Lowest energy at 3 flux quanta per cell in a rectangular lattice with plane group pm

A spinless charge in the infinite plane has H = (−i∇ − A)² + V, with

V = −0.1 C₁ + 0.1 C₂ + 0.1 C₃
C₁ = cos y
C₂ = sin y
C₃ = cos x sin y

The coordinates are the phases bᵢ·r of the cell's reciprocal basis, so ∇² = ∂x² + 2∂y², with energies in units of ħ²b₁²/2m. Reciprocal vectors G = (h, j) have integer entries, and |G|² = h² + 2j². Lengths are in units of 1/b₁. The field B = curl A is uniform, and B times the cell's area is 2π × 3. Bound the bottom E₀ of the spectrum.

Bounds are rounded outwards (lower ones down, upper ones up) unless marked ≈, and the factors exp(−X/2) and √(1 − exp(−X)) below are rounded up. Percentages come from the printed numbers.

The cell's area is 4π²/√2, so B ≈ 0.6752372, and without V the Landau levels are (2n + 1)B. Term by term V ≥ −(0.1×1 + 0.1×1 + 0.1×1) = −0.3, and subdividing the cell proves V ≥ v = −0.224. Hence E₀ ≥ B + v ≥ 0.4512. By the diamagnetic inequality, E₀ is also at least its value with no field, which plane waves put above −0.0059. To mix the two, let K = (−i∇ − A)² ≥ B and write H = 0.9K + (0.1K + V). The bracket is at least the bottom of −0.1∇² + V, which plane waves put above −0.0539. So E₀ ≥ 0.9B − 0.0539 ≥ 0.5538, better than either.

Let P project on the lowest Landau level. It turns a wave exp(iG·r) into exp(−X/2) times a unitary, with X = |G|²/2B. These are the waves of V and V²:

wave | G² | sum of coefficients' sizes ≤ | X | exp(−X/2) ≤
C₁ | 2 | 1 | 1.481 | 0.477
C₂ | 2 | 1 | 1.481 | 0.477
C₃ | 3 | 1 | 2.221 | 0.330
C₄ = cos x | 1 | 1 | 0.740 | 0.691
C₅ = cos 2x | 4 | 1 | 2.96 | 0.228
C₆ = cos 2y | 8 | 1 | 5.92 | 0.052
C₇ = sin 2y | 8 | 1 | 5.92 | 0.052
C₈ = cos x cos 2y | 9 | 1 | 6.66 | 0.036
C₉ = cos x sin 2y | 9 | 1 | 6.66 | 0.036
C₁₀ = cos 2x cos 2y | 12 | 1 | 8.89 | 0.012

So ‖PVP‖ ≤ 0.1×0.477 + 0.1×0.477 + 0.1×0.33 = 0.1284. Each wave leaks out of the level with amplitude √(1 − exp(−X)), so the squared coupling to higher levels is at most (0.1×0.879 + 0.1×0.879 + 0.1×0.945)² ≤ 0.0731. It's also at most ‖PV²P‖, and
V² = 0.0125 + 0.01 C₄ + 0.0025 C₅ − 0.0025 C₆ − 0.01 C₇ − 0.01 C₈ − 0.01 C₉ − 0.0025 C₁₀
makes that at most 0.0125 + 0.01×0.691 + 0.0025×0.228 + 0.0025×0.052 + 0.01×0.052 + 0.01×0.036 + 0.01×0.036 + 0.0025×0.012 ≤ 0.0214. The two blocks of H are at least B − 0.1284 ≥ 0.54683 and 3B + v ≥ 1.80171. The 2×2 matrix with that diagonal and squared coupling 0.0214 gives E₀ ≥ 0.5300, which is no improvement. From above, the level's Gaussian state damps each wave by exp(−X). Centred at (0, 5/3)π, where C₁ ≈ 0.500, C₂ ≈ −0.866 and C₃ ≈ −0.866, it gives E₀ ≤ 0.6348.

The unitaries for (1, 0) and (0, 1) commute up to exp(±2πi × 1/3), so they reduce to 3×3 clock and shift matrices, times phases exp(iθ₁) and exp(iθ₂). Now let P keep N levels. At each θ, Ritz's method gives an upper bound. Any E < (2N + 1)B + v is a lower one if no eigenvalue falls below it on subtracting [PV²P − (PVP)²]/[(2N + 1)B + v − E] (Schur). The best state's energy is stationary in θ, so a grid of half-spacing δ misses it by at most ½Σ|V(G)|(|h| + |j|)²δ² ≈ 0.271δ², an allowance that the lower bounds include.

N | (2N + 1)B + v | E₀ ≥ | E₀ ≤ | width/(B − E₀) | allowance for θ | time
1 | 1.80 | 0.5973 | 0.6049 | 10% | 0.00010 | 0.3 s
2 | 3.15 | 0.6010 | 0.6043 | 4.5% | 1.1×10⁻⁵ | 0.5 s
4 | 5.85 | 0.60166 | 0.60196 | 0.41% | 1.1×10⁻⁵ | 0.6 s
8 | 11.26 | 0.601691 | 0.601705 | 0.019% | 1.1×10⁻⁵ | 1.4 s

So 0.601691 ≤ E₀ ≤ 0.601705, and the lattice lowers the energy by between 0.073532 and 0.073547. The lowest level's upper bound alone finds 96% of the proved 0.073532. At other fields:

flux quanta | B | E₀ | B − E₀
0 | 0 | [−0.0059, −0.0058] | [0.0058, 0.0059]
2 | 0.45016 | [0.3969, 0.3972] | [0.0529, 0.0533]
3 | 0.6752372 | [0.601691, 0.601705] | [0.073532, 0.073547]
6 | 1.35047 | [1.2369, 1.2372] | [0.1132, 0.1136]